Spectral gap of a quantum graph with 13 vertices and 13 wires

The wires are AB, AC, AJ, CD, CF, CG, DE, DK, EG, EH, GL, HI, HM of length 1. The Hamiltonian is −d²/dx², with ψ continuous and outgoing slopes that add up to zero at each vertex, so λ₁ = 0. Bound the gap λ₂. Then enclose the next levels.

Bounds are rounded outwards (lower ones down, upper ones up). Percentages and ratios come from the printed bounds.

Cutting AB, AC, AJ, CF, DK, EH, GL, HI or HM disconnects the graph, so rearrangement compares it only with an interval of the same length 13 (Nicaise): λ₂ ≥ π²/169 ≥ 0.0584.

From above, take ψ linear on each wire, with A = −7, B = −8, C = −3, D = 0, E = 3, F = −3, G = 0, H = 8, I = 9, J = −8, K = 0, L = 0, M = 9.

wire | ℓ | ∫ψ′² | ∫ψ | ∫ψ²
AB | 1 | 1 | −15/2 | 169/3
AC | 1 | 16 | −5 | 79/3
AJ | 1 | 1 | −15/2 | 169/3
CD | 1 | 9 | −3/2 | 3
CF | 1 | 0 | −3 | 9
CG | 1 | 9 | −3/2 | 3
DE | 1 | 9 | 3/2 | 3
DK | 1 | 0 | 0 | 0
EG | 1 | 9 | 3/2 | 3
EH | 1 | 25 | 11/2 | 97/3
GL | 1 | 0 | 0 | 0
HI | 1 | 1 | 17/2 | 217/3
HM | 1 | 1 | 17/2 | 217/3
all | 13 | 81 | −1/2 | 337

With its mean removed, λ₂ ≤ 81/(337 − (−1/2)²/13) = 156/649 ≤ 0.2404.

On all such functions, ∫ψ′² − 0.21∫ψ² has the diagonal (2.79, 0.93, 3.72, 2.79, 2.79, 0.93, 2.79, 2.79, 0.93, 0.93, 0.93, 0.93, 0.93) and the off-diagonals −1.035 for ℓ = 1. Of its pivots 2.79, 0.546, 3.07, 2.44, 2.35, 0.521, 1.36, 2.08, 0.415, −0.322, 0.869, 0.749, 0.114, one is negative, so these functions' gap exceeds 0.21. The rest of a general ψ vanishes at the vertices, adds its energy without a cross term, and costs at least π². By Cauchy–Schwarz, 1/λ₂ ≤ 1/0.21 + 1/π², so λ₂ ≥ 0.2056. Dividing the wires into equal elements, the same two arguments give:

length | nodes | lower | upper | width/upper | time
1 | 13 | 0.2338 | 0.2396 | 2.4% | 2 ms
1/2 | 26 | 0.2346 | 0.2361 | 0.64% | 3 ms
1/4 | 52 | 0.23486 | 0.23522 | 0.15% | 6 ms
1/8 | 104 | 0.234916 | 0.235004 | 0.037% | 10 ms

On a wire of length ℓ, a solution of energy k² is fixed by its end values, which allows an exact count. The number of levels below k² is Σ⌊kℓ/π⌋ plus the number of negative Gaussian pivots of the vertex matrix with diagonal Σ cot kℓ and off-diagonals −1/sin kℓ.

Here every kℓ is below π, so only the pivots count.

k | pivots, A to M | count
0.48469 | 5.70, 1.09, 6.19, 4.95, 4.77, 1.02, 2.54, 4.09, 0.772, −1.21, 1.43, 1.35, 6.8×10⁻⁵ | 1
0.4847 | 5.70, 1.09, 6.19, 4.95, 4.77, 1.02, 2.54, 4.09, 0.772, −1.21, 1.43, 1.35, −2.1×10⁻⁵ | 2

The count alone gives 0.2349243 ≤ λ₂ ≤ 0.2349341, and its lower bound is 4.0 times the first one.

The same count encloses the next levels, here beside Friedlander's lower bound (nπ/26)² and the levels ((n − 1)π/13)² of an interval, which are no bound in general.

n | Friedlander | interval | lower | upper
3 | 0.131 | 0.234 | 0.5215 | 0.5216
4 | 0.233 | 0.526 | 0.9126 | 0.9127
5 | 0.365 | 0.934 | 1.362 | 1.364
6 | 0.525 | 1.46 | 2.467 | 2.468
7 | 0.715 | 2.10 | 2.467 | 2.468
8 | 0.934 | 2.86 | 2.467 | 2.468
9 | 1.18 | 3.74 | 3.897 | 3.898
10 | 1.46 | 4.73 | 4.779 | 4.780
11 | 1.76 | 5.84 | 5.853 | 5.854
12 | 2.10 | 7.07 | 7.058 | 7.060